A particle in a nonomino with one partition

· A · ·
B C · ·
D E F G
· H I ·

A to I are unit squares. A wall of zero thickness stands between B and D. Bound the lowest eigenvalue λ of the continuum −∇² in the lettered region, with ψ = 0 on its walls. How is the kinetic energy shared between the directions?

Bounds, including the ranges in percent, are rounded outwards (lower ones down, upper ones up). Gaps and those ranges come from the printed bounds.

Enlarging the region lowers λ, so the enclosing 4×4 box gives λ ≥ π²(1/16 + 1/16) ≥ 1.233. Rounding it into a disc of the same area 9 also lowers it (Faber–Krahn), so λ ≥ 2.4048²π/9 ≥ 2.018. Along a wall-to-wall chord of length ℓ, the kinetic energy is at least π²/ℓ² per unit probability. Summed over the axis-parallel chords through a point, 1/ℓ² is 1/16 + 1/16 = 1/8 in E; 1/16 + 1/4 = 5/16 in C, F and H; 1/4 + 1/4 = 1/2 in I; 1/16 + 1 = 17/16 in A, D and G; 1/4 + 1 = 5/4 in B. So λ ≥ π²/8 ≥ 1.233.

The inscribed 2×2 rectangle EFHI gives λ ≤ π²/2 ≤ 4.935. A better trial state mixes the normalized ground states of three rectangles, each extended by zero: u₁ on EFHI (2×2, level 4.935), u₂ on ACEH (1×4, level 10.49) and u₃ on DEFG (4×1, level 10.49). Where they overlap, (∫uᵢuⱼ, ∫∇uᵢ·∇uⱼ) is (0.360, 1.12) for u₁u₂; (0.509, 1.58) for u₁u₃; (0.335, 0.415) for u₂u₃. These are rounded to the safe side, and ψ = 10u₁ + u₂ + 2u₃ has ∫ψ² ≥ 133.9 and ∫|∇ψ|² ≤ 633.21, so λ ≤ 4.729.

Hersch's method gives each shared edge its own number p, and adds p∫ψ² over that edge to the energy on one side and −p∫ψ² on the other, which changes nothing in total. Each square then separates into intervals with these Robin coefficients at their ends (∞ at walls), and λ is at least the lowest square's level. The table gives each interval's two coefficients and its ground state, with rounded constants and coordinates measured within the square, and adds up the exact levels, each rounded down.

square | x ends: ground state | y ends: ground state | level ≥
A | (∞, ∞): sin(πx) | (−2.5, ∞): sinh(2.46(1−y)) | 9.86 − 6.08 = 3.78
B | (∞, −2.5): sinh(2.46x) | (∞, ∞): sin(πy) | −6.08 + 9.86 = 3.78
C | (2.5, ∞): sin(2.38(1−x)) | (−1.4, 2.5): sinh(1.34(1−y) + 0.60) | 5.66 − 1.81 = 3.85
D | (∞, −2.5): sinh(2.46x) | (∞, ∞): sin(πy) | −6.08 + 9.86 = 3.78
E | (2.5, 0.6): sin(1.44x + 0.52) | (0.6, 1.4): cos(1.27y − 0.44) | 2.07 + 1.62 = 3.69
F | (−0.6, 2.5): sin(0.493(1−x) + 0.19) | (0.5, ∞): sin(1.84(1−y)) | 0.24 + 3.37 = 3.61
G | (−2.5, ∞): sinh(2.46(1−x)) | (∞, ∞): sin(πy) | −6.08 + 9.86 = 3.78
H | (∞, 0.1): sin(1.63x) | (∞, −0.6): sin(1.05y) | 2.66 + 1.10 = 3.76
I | (−0.1, ∞): sin(1.50(1−x)) | (∞, −0.5): sin(1.17y) | 2.26 + 1.35 = 3.61

Hence λ ≥ 3.61, set by F and I. Subdividing tightens this. Each row below uses the optimal p on its grid for the lower bound, and Rayleigh–Ritz with piecewise biquadratic functions for the upper one. Graded parts grow as 1:3:5:… from both ends.

parts per side | numbers p | functions | lower | upper | gap/upper | time
1 | 9 | 19 | 3.69 | 4.24 | 13% | 10 ms
2 equal | 54 | 109 | 3.83 | 4.18 | 8.4% | 20 ms
4 equal | 252 | 505 | 3.97 | 4.15 | 4.3% | 40 ms
8 equal | 1080 | 2161 | 4.047 | 4.128 | 2.0% | 0.1 s
8 graded | 1080 | 2161 | 4.082 | 4.119 | 0.90% | 0.1 s
16 graded | 4464 | 8929 | 4.105 | 4.117 | 0.29% | 0.6 s

The certificate's 3.61 closes 76% of the gap between Faber–Krahn's 2.018 and the upper bound 4.117.

Let T be the ground state's kinetic energy along the x axis. Multiplying that term by t is the same as dividing lengths along the axis by √t, and the new level is at most 4.117 + (t − 1)T.

t | lower | upper | hence
0.25 | 2.200 | 2.213 | T ≤ 2.56
0.64 | 3.355 | 3.371 | T ≤ 2.12
0.81 | 3.723 | 3.740 | T ≤ 2.08
1.21 | 4.486 | 4.506 | T ≥ 1.75
1.44 | 4.883 | 4.906 | T ≥ 1.74
4 | 8.266 | 8.306 | T ≥ 1.38

With 4.105 ≤ λ ≤ 4.117, T is 42% to 51% of λ along x (the best trial state has 46.5%).